Boundary terms in a cluster bound for the spinless t–V model on the stacked square-octagon lattice at n = 1/2

Spinless fermions move on an infinite three-dimensional lattice with sites A, B, C and D in each cell. Each cell's bonds, with the far end's cell offset in brackets, are of three types:
  α (in squares): A–B, A–D, B–C, C–D, with t = 1, V = 2
  β (between squares): A–C(1,0,0), B–D(0,1,0), with t = 1, V = 2
  γ (between layers): A–A(0,0,1), B–B(0,0,1), C–C(0,0,1), D–D(0,0,1), with t = 0.5, V = 1
Each site has five bonds.

  H = Σ_bonds [−t T_ij + V q_i q_j],

with T_ij = c†_i c_j + h.c. and q_i = n_i − ½. There are n = 1/2 fermions per site, or 2 per cell, and e is the ground-state energy per site.

Take the cluster A000 B000 C000 D000 A001 B001 C001 D001 D010, with sites numbered 1 to 9 in that order. Sites are named by position, so B100 is site B of cell (1,0,0). Which equalities between the means of equivalent operators raise its lower bound on e most, once the weights of H's own terms are optimized?

Bounds are rounded outwards (lower ones down, upper ones up). Gaps and percentages come from the printed numbers.

Averaging a ground state over the lattice's symmetries keeps its energy and gives equivalent terms equal means. All sites are equivalent. So if a cluster operator h has the same total coefficient, for each type of term, as one cell of H, then 4e = ⟨h⟩, which is at least the lowest level λ of h over all sectors of particle number. Particle–hole symmetry makes a chemical potential unnecessary. A cluster's means refer to the lowest state of h, or to a mixture if there are several. The cluster has the bonds α 12 14 23 34 56 58 67 78, β 29, γ 15 26 37 48. Equal weights give
  h = −0.5(T_12 + T_14 + T_15 + T_23 + T_26 + T_34 + T_37 + T_48 + T_56 + T_58 + T_67 + T_78) − 2 T_29 + (q_1 q_2 + q_1 q_4 + q_1 q_5 + q_2 q_3 + q_2 q_6 + q_3 q_4 + q_3 q_7 + q_4 q_8 + q_5 q_6 + q_5 q_8 + q_6 q_7 + q_7 q_8) + 4 q_2 q_9,
and e ≥ −1.6304. The largest sector has 126 states. Some of the means that should agree are (uncertified)
  T_12 0.110, T_14 0.442, T_56 0.442, T_58 0.307;
  q_1 q_2 −0.061, q_1 q_4 −0.177, q_5 q_6 −0.177, q_5 q_8 −0.159;
  T_15 0.442, T_26 0.110, T_48 0.307;
  q_1 q_5 −0.177, q_2 q_6 −0.061, q_4 q_8 −0.159.
The optimized weights round to
  h = −2.82(T_12 + T_23)/2 − 0.53(T_14 + T_34)/2 − 0.54(T_56 + T_67)/2 − 0.11(T_58 + T_78)/2 − 2 T_29 − 0.54(T_15 + T_37)/2 − 1.41 T_26 − 0.05 T_48 + 8.02(q_1 q_2 + q_2 q_3)/2 − 0.19(q_1 q_4 + q_3 q_4)/2 − 0.2(q_5 q_6 + q_6 q_7)/2 + 0.37(q_5 q_8 + q_7 q_8)/2 + 4 q_2 q_9 − 0.2(q_1 q_5 + q_3 q_7)/2 + 4.01 q_2 q_6 + 0.19 q_4 q_8.
With 0, 1, 2, … fermions the lowest levels are about 4.00, −5.36, −5.683, −5.63, −5.683, −5.683, −5.63, −5.683, −5.36, 4.00. The proved minimum gives e ≥ −5.6829/4 ≥ −1.4208. A separate certificate, not shown, has less rounded coefficients, and its own minimum over all particle numbers gives −1.4207.

Upper bounds come from trial states. Uncorrelated sites, filled at random, have energy 0. A Hartree–Fock state in a doubled cell (densities that differ by up to 0.85 on equivalent sites) gives e ≤ −1.2557. Separate rods holding 3/4 of the bonds, in matrix-product states of bond dimension 50, give e ≤ −0.9899. A gap is the distance from a lower bound to −1.2557, relative to the energy 1.2557 gained over the uncorrelated sites.

If operators F and G are equivalent in the lattice, a multiple of F − G may be added to h, and the best one forces ⟨F⟩ = ⟨G⟩. Below, operators are averaged over the permutations generated by (1 3)(5 7). For the five types of operator whose means disagree most, among simple ones on up to three orbitals, imposing just the most violated relation gives
  T_28 − T_46, with mean 0.184: e ≥ −1.4171;
  q_2 q_8 − q_1 q_7, with mean 0.055: e ≥ −1.4108;
  q_1 q_3 − q_2 q_4, with mean 0.045: e ≥ −1.4109;
  q_1 q_6 − q_2 q_5, with mean 0.045: e ≥ −1.4073;
  q_1 T_57 − q_8 T_24, with mean 0.042: e ≥ −1.4190.
Each step below makes such trials and keeps the best, reoptimizing all coefficients. An arrow is a translation, and ~ another symmetry.
step | F | G | their sites | ⟨F⟩, ⟨G⟩ before | both after | lower bound | its rise as a share of the starting gap
1 | q_1 q_6 | q_2 q_5 | A000 B001 ~ B000 A001 | 0.157, 0.112 | 0.122 | −1.4073 | 8.1%
2 | q_2 q_8 | q_1 q_7 | B000 D001 ~ A000 C001 | −0.100, −0.155 | −0.124 | −1.3917 | 9.5%
3 | T_28 | T_46 | B000 D001 ~ D000 B001 | −0.046, −0.381 | −0.074 | −1.3850 | 4.1%
4 | T_46 | T_17 | D000 B001 ~ A000 C001 | −0.074, −0.223 | −0.112 | −1.3803 | 2.8%
5 | q_1 q_3 | q_2 q_4 | A000 C000 ~ B000 D000 | 0.156, 0.117 | 0.130 | −1.3756 | 2.8%
6 | q_6 T_45 | q_8 T_25 | B001 D000 A001 ~ D001 B000 A001 | 0.065, 0.034 | 0.036 | −1.3742 | 0.8%
7 | q_2 T_45 | q_8 T_16 | B000 D000 A001 ~ D001 A000 B001 | −0.018, −0.042 | −0.022 | −1.3728 | 0.8%
8 | q_1 T_36 | q_1 T_38 | A000 C000 B001 ~ A000 C000 D001 | −0.015, −0.043 | −0.024 | −1.3711 | 1.0%
9 | q_6 T_13 | q_1 T_68 | B001 A000 C000 ~ A000 B001 D001 | −0.021, −0.058 | −0.048 | −1.3697 | 0.8%
10 | q_5 T_24 | q_8 T_13 | A001 B000 D000 ~ D001 A000 C000 | −0.025, −0.052 | −0.026 | −1.3690 | 0.4%
11 | q_4 T_25 | q_5 T_47 | D000 B000 A001 ~ A001 D000 C001 | −0.025, −0.061 | −0.026 | −1.3681 | 0.5%
12 | q_5 T_38 | q_8 T_25 | A001 C000 D001 ~ D001 B000 A001 | 0.048, 0.036 | 0.037 | −1.3677 | 0.2%

At step 2 the largest mismatch, 0.317 between T_28 and T_46, would have gained 0.0067, against 0.0156 for the one kept.

Optimizing the weights of H's terms imposes 10 relations and gives −1.4207. Whole families add to that:
family | more relations | lower bound | share of that gap closed
+ q_i q_j | 8 | −1.3806 | 24%
+ q_k T_ij | 36 | −1.4003 | 12%
+ T_ij | 2 | −1.4131 | 4.6%
+ the families on up to two orbitals together | 10 | −1.3734 | 29%
+ the families on up to three orbitals together | 46 | −1.3646 | 34%
The single families' largest mismatches at the optimized weights are q_2 q_8 −0.088 against q_1 q_7 −0.143; q_1 T_57 0.059 against q_8 T_24 0.017; T_28 −0.033 against T_17 −0.217.
The last row took 2 s from a warm start, and the twelve chosen relations reach 94% of its gain over their starting point.

The gap 0.1089 of the best bound splits among the terms of H by the difference of their uncertified means:
term | coefficient per site | mean in the bound | in the best trial state | part of the gap
T_ij on α bonds | −1 | 0.3203 | 0.2689 | 0.051
q_i q_j on α bonds | 2 | −0.1593 | −0.2008 | −0.083
T_ij on β bonds | −0.5 | 0.4235 | 0.2847 | 0.069
q_i q_j on β bonds | 1 | −0.1946 | −0.2030 | −0.008
T_ij on γ bonds | −0.5 | 0.3203 | 0.1083 | 0.106
q_i q_j on γ bonds | 1 | −0.1593 | −0.1857 | −0.026

Result: −1.3646 ≤ e ≤ −1.2557, a gap of 8.7%. The lower bound comes from adding the families on up to three orbitals together, by a separate certificate that is not shown.